How small can Bi⁴⁸⁺ be?

Bi⁴⁸⁺ (bromine-like bismuth) has 35 electrons and a fixed nucleus, with H = Σᵢ(−½∇ᵢ² − 83/rᵢ) + W (continuum, nonrelativistic, atomic units), where W sums 1/rᵢⱼ over 595 pairs. What do bounds on energies prove about ⟨Σrᵢ⟩, ⟨Σrᵢ²⟩ and ⟨Σ1/rᵢ²⟩ in an exact ground state, of energy E?

Bounds are rounded outwards (lower ones down, upper ones up), as are the two percentages that pin ⟨Σ1/rᵢ²⟩. The gap and percentages come from the printed numbers.

The Hartree–Fock determinant [Ar] 3d¹⁰ 4s² 4p⁵ ²P° gives E ≤ −18464. So for an observable A and any number t, a lower bound L on H + tA gives, in the ground state, t⟨A⟩ ≥ L − E ≥ L + 18464. Smearing the 35 electrons to Gaussians of width s lowers their repulsion, and their difference from a screening charge (charges q shaped like exp(−r²/a²)) has a positive Coulomb energy. Dropping that square gives Onsager's inequality W ≥ Σᵢu(rᵢ) − D, with u(r) = maxₛ[Σq erf(r/√(a² + s²))/r − 1/(√(2π)s)] and D = ΣΣqq′/√(π(a² + a′²)). That leaves independent electrons, whose lowest levels we add up. At t = 0, (q, a) = (1.7, 0.018), (5.7, 0.049), (17.1, 0.13), (10.4, 0.3) gives D ≤ 3521.00 (the unrounded sum of self-energies near 64.1, 265, 897, 144 and cross terms near 209, 250, 66.4, 792, 220, 614). At a few radii, with one term for each Gaussian and the smeared electron's self-energy last, adding the terms as rounded:

r | best s | u(r) | screened charge 83 − ru
0.01 | 0.012 | 83 + 126 + 148 + 39 − 33 = 363 | 79.4
0.02 | 0.015 | 66 + 119 + 146 + 39 − 27 = 343 | 76.1
0.05 | 0.024 | 33.4 + 91.8 + 139.3 + 38.6 − 16.6 = 286.5 | 68.7
0.1 | 0.038 | 17.0 + 55.7 + 120.3 + 37.4 − 10.5 = 219.9 | 61.0
0.2 | 0.068 | 8.5 + 28.5 + 80.9 + 33.4 − 5.9 = 145.4 | 53.9
0.5 | 0.19 | 3.40 + 11.40 + 34.13 + 19.83 − 2.10 = 66.66 | 49.7
1 | 0.44 | 1.70 + 5.69 + 17.06 + 10.32 − 0.91 = 33.86 | 49.1

Lower bounds on the filled levels of −½∇² − 83/r + u are 1s² −3098.17, 2s² −605.42, 2p⁶ −588.64, 3s² −212.57, 3p⁶ −204.60, 3d¹⁰ −189.69, 4s² −103.65, 4p⁵ −100.04, so E ≥ −15196.16 − 3521.00 ≥ −18718. That gap, 254 or 1.4% of the upper bound's size, gets divided by t, so t can't be small, while a large t distorts the atom.

The virial theorem puts the kinetic energy at T ≤ 18718. Hardy's inequality gives ⟨Σ1/rᵢ²⟩ ≤ 8T ≤ 149744. Filling oscillator shells, 2 × 1.5 + 6 × 2.5 + 12 × 3.5 + 15 × 4.5 = 127.5, gives ⟨Σrᵢ²⟩ ≥ 127.5²/2T ≥ 0.43. Filling hydrogenic ones gives ⟨Σ1/rᵢ⟩ ≤ 2√((2/2 + 8/8 + 18/18 + 7/32)T) ≤ 491, so ⟨Σrᵢ⟩ ≥ 35²/491 ≥ 2.49. Adding tA to the one-electron potential, and refitting the screening, gives, around the best t:

A | t | L | ⟨A⟩
Σ1/rᵢ² | −0.015 | −19299 | ≤ 55667
Σ1/rᵢ² | −0.03 | −19971 | ≤ 50234
Σ1/rᵢ² | −0.07 | −22511 | ≤ 57815
Σ1/rᵢ² | 0.02 | −18049 | ≥ 20750
Σ1/rᵢ² | 0.05 | −17211 | ≥ 25060
Σ1/rᵢ² | 0.1 | −16110 | ≥ 23540
Σrᵢ | 200 | −17567 | ≥ 4.48
Σrᵢ | 500 | −16051 | ≥ 4.82
Σrᵢ | 1000 | −13793 | ≥ 4.67
Σrᵢ² | 500 | −18043 | ≥ 0.84
Σrᵢ² | 1000 | −17572 | ≥ 0.89
Σrᵢ² | 2000 | −16761 | ≥ 0.85

With the term 1000r², (q, a) = (1.5, 0.017), (5.4, 0.047), (18.2, 0.13), (9.8, 0.19) gives D ≤ 4004.79 and, per electron, the lower bounds 1s² −3078.42, 2s² −580.03, 2p⁶ −564.69, 3s² −164.28, 3p⁶ −159.11, 3d¹⁰ −150.63, 4f⁷ −10.33, so H + tA ≥ −13566.87 − 4004.79 ≥ −17572. Hence ⟨Σrᵢ²⟩ ≥ (−17572 + 18464)/1000 ≥ 0.89. Compared with t = 0, this filling has 7 more in 4f, with 2 fewer in 4s and 5 fewer in 4p.

With the term 500r, (q, a) = (1.6, 0.017), (5.2, 0.047), (16.6, 0.12), (11.6, 0.19) gives D ≤ 4103.56 and, per electron, the lower bounds 1s² −3061.55, 2s² −544.45, 2p⁶ −532.69, 3s² −110.35, 3p⁶ −106.64, 3d¹⁰ −101.08, 4f⁷ 47.57, so H + tA ≥ −11946.49 − 4103.56 ≥ −16051. Hence ⟨Σrᵢ⟩ ≥ (−16051 + 18464)/500 ≥ 4.82.

The term −0.03/r² lowers the effective l of s states to √(¼ − 0.06) − ½ = −0.064. Then (q, a) = (1.7, 0.016), (5.9, 0.048), (17.3, 0.13), (10.1, 0.3) gives D ≤ 3612.48 and, per electron, the lower bounds 1s² −3571.61, 2s² −653.68, 2p⁶ −600.09, 3s² −223.40, 3p⁶ −206.77, 3d¹⁰ −190.15, 4s² −107.24, 4p⁵ −100.69, so H + tA ≥ −16357.97 − 3612.48 ≥ −19971. Hence ⟨Σ1/rᵢ²⟩ ≤ (−19971 + 18464)/(−0.03) ≤ 50234.

For comparison, per electron in the determinant's (not canonical) orbitals:

subshell | ⟨1/r²⟩ | ⟨r⟩ | ⟨r²⟩
1s | 13625 | 0.0182 | 0.000444
2s | 1536 | 0.0765 | 0.00685
2p | 513 | 0.0646 | 0.00504
3s | 366 | 0.189 | 0.0405
3p | 122 | 0.179 | 0.0370
3d | 70.7 | 0.156 | 0.0282
4s | 124 | 0.369 | 0.153
4p | 41.2 | 0.365 | 0.150
sum over all 35 | 36025 | 6.15 | 1.69

So ⟨Σ1/rᵢ²⟩, of which 1s supplies 76%, is pinned between 69% and 140% of the determinant's value. The bound on ⟨Σrᵢ⟩ reaches 78% (from T alone, 40%), and that on ⟨Σrᵢ²⟩, of which 4p supplies 44%, reaches 53% (from T alone, 25%). Neither gets an upper bound, since for t < 0 the energy is unbounded below.